Counting the bound states of the Yukawa potential

In the continuum in three dimensions, H = −∇² + V(r) (ħ = 1, mass ½), with V(r) = −250e^(−r)/r. For E = 0, −100 and −500, limit the number N(ℓ) of levels below E with angular momentum ℓ, and the total Σ(2ℓ + 1)N(ℓ).

Limits and their constants are rounded outwards to the digits shown (lower ones down, upper ones up), before being turned into whole counts; bounds on q may have an extra margin. The tables' limits and the percentages come from the printed numbers.

In t = ln r, N(ℓ) counts the levels of −d²/dt² − q below −λ², where λ = ℓ + ½ and q = r²(E − V). At E = 0, q = 250r e^(−r), which peaks at r ≈ 1.0. As q ≤ 91.97 ≤ 10.5², only ℓ ≤ 9 can count (Hardy). Each nodal interval needs its own share of ∫q₊^p dt, where q₊ = max(q, 0) (Bargmann for p = 1, otherwise Glaser–Martin–Grosse–Thirring):
∫q₊ dt = 250, times 1/2, gives N ≤ 125.0/λ
∫q₊² dt = 15625, times 3/16, gives N ≤ 2930/λ³
∫q₊⁴ dt = 732421875/8 ≈ 9.1553×10⁷, times 945/8192, gives N ≤ 10570000/λ⁷
∫√q₊ dt = 10√5 √π ≈ 39.633, times 2/π, gives N ≤ 25.24, as V is monotonic (Calogero–Cohn)
Solvable wells in t, with y ∝ r^b, give both limits. Morse's c + A(2y − y²) has ⌈(√A − √(λ² − c))/|b| − ½⌉ levels. Pöschl and Teller's c + Ay/(1 + y)² has ⌈(√(A + b²/4) − 2√(λ² − c))/b − ½⌉ levels. A negative count means none. Interval arithmetic proves:
(a) Aimed at ℓ = 6, y = √r allows q ≥ −80.03 + 170(2y − y²), so N ≥ ⌈25.576 − 2√(λ² + 80.03)⌉.
(b) Aimed at ℓ = 0, y = (r/1.3)^(3/4) allows q ≥ −2.06 + 81(2y − y²), so N ≥ ⌈11.500 − 4√(λ² + 2.06)/3⌉.
(c) Aimed at ℓ = 6, y = (r/0.9)^(3/2) allows q ≤ 13.6 + 324y/(1 + y)², so N ≤ ⌈11.511 − 4√(λ² − 13.6)/3⌉ for λ² > 13.6.
(d) Aimed at ℓ = 0, y = (r/0.6)^(5/4) allows q ≤ 0.12 + 480y/(1 + y)², so N ≤ ⌈17.035 − 8√(λ² − 0.12)/5⌉.
The table has the three integral limits that depend on λ, which are to be rounded down, and the lettered ones, which are to be rounded up. Then come the range that all the limits prove, Calogero and Cohn's included, and the true N from a validated node count.
ℓ | p=1 | p=2 | p=4 | (a) | (b) | (c) | (d) | proved | N
0 | 250 | 23500 | 1360000000 | 7.65 | 9.47 | none | 16.46 | 10–17 | 12
1 | 83.4 | 869 | 619000 | 7.43 | 8.73 | none | 14.70 | 9–15 | 11
2 | 50.0 | 188 | 17400 | 6.99 | 7.65 | none | 13.08 | 8–14 | 10
3 | 35.8 | 68.4 | 1650 | 6.36 | 6.45 | none | 11.47 | 7–12 | 8
4 | 27.8 | 32.2 | 283 | 5.54 | 5.20 | 8.08 | 9.86 | 6–9 | 7
5 | 22.8 | 17.7 | 69.5 | 4.57 | 3.92 | 6.08 | 8.26 | 5–7 | 6
6 | 19.3 | 10.7 | 21.6 | 3.45 | 2.62 | 4.38 | 6.65 | 4–5 | 4
7 | 16.7 | 6.95 | 7.92 | 2.22 | 1.31 | 2.81 | 5.05 | 3 | 3
8 | 14.8 | 4.78 | 3.30 | 0.89 | 0.006 | 1.30 | 3.45 | 1–2 | 2
9 | 13.2 | 3.42 | 1.52 | −0.53 | −1.32 | −0.16 | 1.85 | 0 | 0
The total, 411, is bracketed by 10 + 27 + 40 + 49 + 54 + 55 + 52 + 45 + 17 = 349 and 17 + 45 + 70 + 84 + 81 + 77 + 65 + 45 + 34 = 518. For ℓ ≤ 9, Bargmann alone allows 2451, and all the integrals 1102. Numerically, as λ rises from ½, N drops at λ ≈ 1.001, 1.810, 2.599, 3.374, 4.135, 4.887, 5.629, 6.364, 7.092, 7.813, 8.529 and 9.241. These have Σλ ≈ 62.474 and Σλ³ ≈ 2929.6, which are 50% and 99.99% of their Lieb–Thirring limits, 125.0 and 2930.

At E = −100, q = 50r(5e^(−r) − 2r), which peaks at r ≈ 0.44 and vanishes at 0.959. As q ≤ 51.49 ≤ 7.5², only ℓ ≤ 6 can count. The integrals are about 108.20, 3750.1, 6861500 and 23.398, so N ≤ 54.10/λ, 703.2/λ³, 791600/λ⁷ and 14.90.
(a) Aimed at ℓ = 0, y = r/0.44 allows q ≥ 51(2y − y²), so N ≥ ⌈6.641 − λ⌉.
(b) Aimed at ℓ = 0, y = (r/0.44)^(3/4) allows q ≤ 0.07 + 52(2y − y²), so N ≤ ⌈9.115 − 4√(λ² − 0.07)/3⌉.
ℓ | p=1 | p=2 | p=4 | (a) | (b) | proved | N
0 | 108.2 | 5630 | 102000000 | 6.14 | 8.55 | 7–9 | 7
1 | 36.1 | 209 | 46400 | 5.14 | 7.15 | 6–8 | 6
2 | 21.7 | 45.1 | 1300 | 4.14 | 5.81 | 5–6 | 5
3 | 15.5 | 16.5 | 124 | 3.14 | 4.47 | 4–5 | 4
4 | 12.1 | 7.72 | 21.2 | 2.14 | 3.13 | 3–4 | 3
5 | 9.84 | 4.23 | 5.20 | 1.14 | 1.80 | 2 | 2
6 | 8.33 | 2.57 | 1.62 | 0.14 | 0.46 | 1 | 1
The total, 140, is bracketed by 7 + 18 + 25 + 28 + 27 + 22 + 13 = 140 and 9 + 24 + 30 + 35 + 36 + 22 + 13 = 169.

At E = −500, q = 250r(e^(−r) − 2r), which peaks at r ≈ 0.17 and vanishes at 0.352. As q ≤ 21.42 ≤ 5.5², only ℓ ≤ 4 can count. The integrals are about 43.204, 617.88, 194530 and 14.633, so N ≤ 21.61/λ, 115.9/λ³, 22450/λ⁷ and 9.32.
(a) Aimed at ℓ = 0, y = r/0.17 allows q ≥ 21(2y − y²), so N ≥ ⌈4.082 − λ⌉.
(b) Aimed at ℓ = 3, y = r/0.19 allows q ≤ 3.89 + 18(2y − y²), so N ≤ ⌈3.743 − √(λ² − 3.89)⌉ for λ² > 3.89.
(c) Aimed at ℓ = 0, y = r/0.26 allows q ≤ 0.02 + 32(2y − y²), so N ≤ ⌈5.157 − √(λ² − 0.02)⌉.
ℓ | p=1 | p=2 | p=4 | (a) | (b) | (c) | proved | N
0 | 43.3 | 928 | 2880000 | 3.58 | none | 4.68 | 4–5 | 4
1 | 14.5 | 34.4 | 1320 | 2.58 | none | 3.67 | 3–4 | 3
2 | 8.65 | 7.42 | 36.8 | 1.58 | 2.21 | 2.67 | 2–3 | 2
3 | 6.18 | 2.71 | 3.49 | 0.58 | 0.86 | 1.66 | 1 | 1
4 | 4.81 | 1.28 | 0.61 | −0.42 | −0.30 | 0.66 | 0 | 0
The total, 30, is bracketed by 4 + 9 + 10 + 7 = 30 and 5 + 12 + 15 + 7 = 39.